The order of the levels of a harmonic trap with a Gaussian dimple

In the continuum in three dimensions, H = −½∇² + V(r) (ħ = 1, unit mass), with V(r) = r²/2 − 5e^(−8r²). A level's label starts with its number of radial nodes plus one. In what order do the lowest levels come, and how short a proof does each step have?

Bounds are rounded outwards (lower ones down, upper ones up), and each staircase's heights away from the curve that it bounds, sometimes with an extra margin. Gaps between levels come from the printed numbers.

At a fixed energy ε, the reduced radial function obeys w″ = Qw, with Q = ℓ(ℓ + 1)/r² + 2(V − ε). By Sturm's theorem its zeros count the sector's levels below ε, and raising Q can only remove zeros. So a staircase above Q can prove that one level is below ε, and a staircase below Q that the next is above. The table lists consecutive levels from a validated integration, with the running number of states, not counting spin. It then gives the uncertified kinetic energy, the gap to the next level, between the middles of their intervals and relative to the lower one's kinetic energy, a separating ε, and the fewest steps found for the two staircases, with at most 60 each and round radii.

level | E between | states | ⟨T⟩ | gap | ε | steps
1s | 1.2471 and 1.2472 | 1 | 0.988 | 125% | 1.9 | 5 + 2
1p | 2.477 and 2.478 | 4 | 1.28 | 59% | 2.9 | 9 + 13
2s | 3.235 and 3.236 | 5 | 1.92 | 14% | 3.4 | 31 + 23
1d | 3.497 and 3.498 | 10 | 1.75 | 55% | 4 | 8 + 8
2p | 4.4544 and 4.4545 | 13 | 2.30 | 2.0% | – | none found
1f | 4.4997 and 4.4998 | 20 | 2.25 | 33% | 4.9 | 10 + 15
3s | 5.252 and 5.253 | 21 | 2.87 | 8.4% | – | none found
2d | 5.49338 and 5.49339 | 26 | 2.76 | 0.24% | – | none found
1g | 5.49997 and 5.49998 | 35 | 2.75 | – | – | –

Two of these pairs of staircases are written out below. On a step of height ±k², let a be k times its length. Then y = w′/w becomes k(y + k tanh a)/(k + y tanh a) for +k², and k(y − k tan a)/(k + y tan a) for −k². w starts at zero, and the last step adds a zero if it's entered with y < −k. A wall is an infinitely high step, which starts w at zero or ends the count. Each row gives the radius where a step ends, its height (proved in interval arithmetic), a, the new y and the zeros so far. The proof itself uses unrounded a and y.

For 1p < 2.9, Q = 2/r² − 5.8 + r² − 10e^(−8r²), and a staircase above Q must give at least one zero:
r | height | a | y | zeros
0.31 | wall | – | ∞ | 0
0.59 | 10.48 | 0.9064 | 4.500 | 0
0.9 | −0.32 | 0.1754 | 1.826 | 0
1.55 | −2.53 | 1.034 | −0.2889 | 0
1.85 | −1.79 | 0.4014 | −0.9432 | 0
2.15 | −0.74 | 0.2581 | −1.647 | 0
2.55 | 1.02 | 0.4040 | −3.361 | 0
3.6 | 7.32 | 2.841 | 2.882 | 1
∞ | wall | – | – | 1

For 2s > 2.9, Q = −5.8 + r² − 10e^(−8r²), and a staircase below Q must give at most one zero:
r | height | a | y | zeros
0.235 | −15.9 | 0.9371 | 2.930 | 0
0.34 | −12.2 | 0.3667 | 1.201 | 0
0.45 | −9.7 | 0.3426 | 0.07962 | 0
0.59 | −7.6 | 0.3860 | −1.028 | 0
1.25 | −6.1 | 1.630 | 5.063 | 1
1.55 | −4.3 | 0.6221 | 1.300 | 1
1.8 | −3.4 | 0.4610 | 0.2845 | 1
1.95 | −2.6 | 0.2419 | −0.1085 | 1
2.15 | −2 | 0.2828 | −0.5314 | 1
2.35 | −1.2 | 0.2191 | −0.8692 | 1
2.6 | −0.3 | 0.1369 | −1.209 | 1
2.95 | 0.9 | 0.3320 | −1.530 | 1
∞ | 2.9 | – | k ≈ 1.703 | 1

For 1f < 4.9, Q = 12/r² − 9.8 + r² − 10e^(−8r²), and a staircase above Q must give at least one zero:
r | height | a | y | zeros
0.75 | wall | – | ∞ | 0
1.1 | 11.99 | 1.212 | 4.136 | 0
1.35 | 1.33 | 0.2883 | 2.223 | 0
1.6 | −1.39 | 0.2947 | 1.186 | 0
2.15 | −2.55 | 0.8783 | −0.3899 | 0
2.4 | −1.95 | 0.3491 | −0.9998 | 0
2.65 | −1.06 | 0.2574 | −1.707 | 0
3 | 0.54 | 0.2572 | −3.665 | 0
3.9 | 6.2 | 2.241 | 2.804 | 1
∞ | wall | – | – | 1

For 3s > 4.9, Q = −9.8 + r² − 10e^(−8r²), and a staircase below Q must give at most two zeros:
r | height | a | y | zeros
0.23 | −19.9 | 1.026 | 2.703 | 0
0.33 | −16.3 | 0.4037 | 0.7608 | 0
0.45 | −13.9 | 0.4474 | −0.9365 | 0
0.96 | −11.6 | 1.737 | 7.338 | 1
1.35 | −8.9 | 1.163 | 0.06319 | 1
2.1 | −8 | 2.121 | 4.847 | 2
2.35 | −5.4 | 0.5809 | 1.402 | 2
2.5 | −4.3 | 0.3110 | 0.6040 | 2
2.65 | −3.6 | 0.2846 | 0.04476 | 2
2.8 | −2.8 | 0.2510 | −0.3817 | 2
2.95 | −2 | 0.2121 | −0.7286 | 2
3.1 | −1.1 | 0.1573 | −1.006 | 2
3.3 | −0.2 | 0.08944 | −1.310 | 2
3.6 | 1 | 0.3000 | −1.648 | 2
∞ | 3.1 | – | k ≈ 1.761 | 2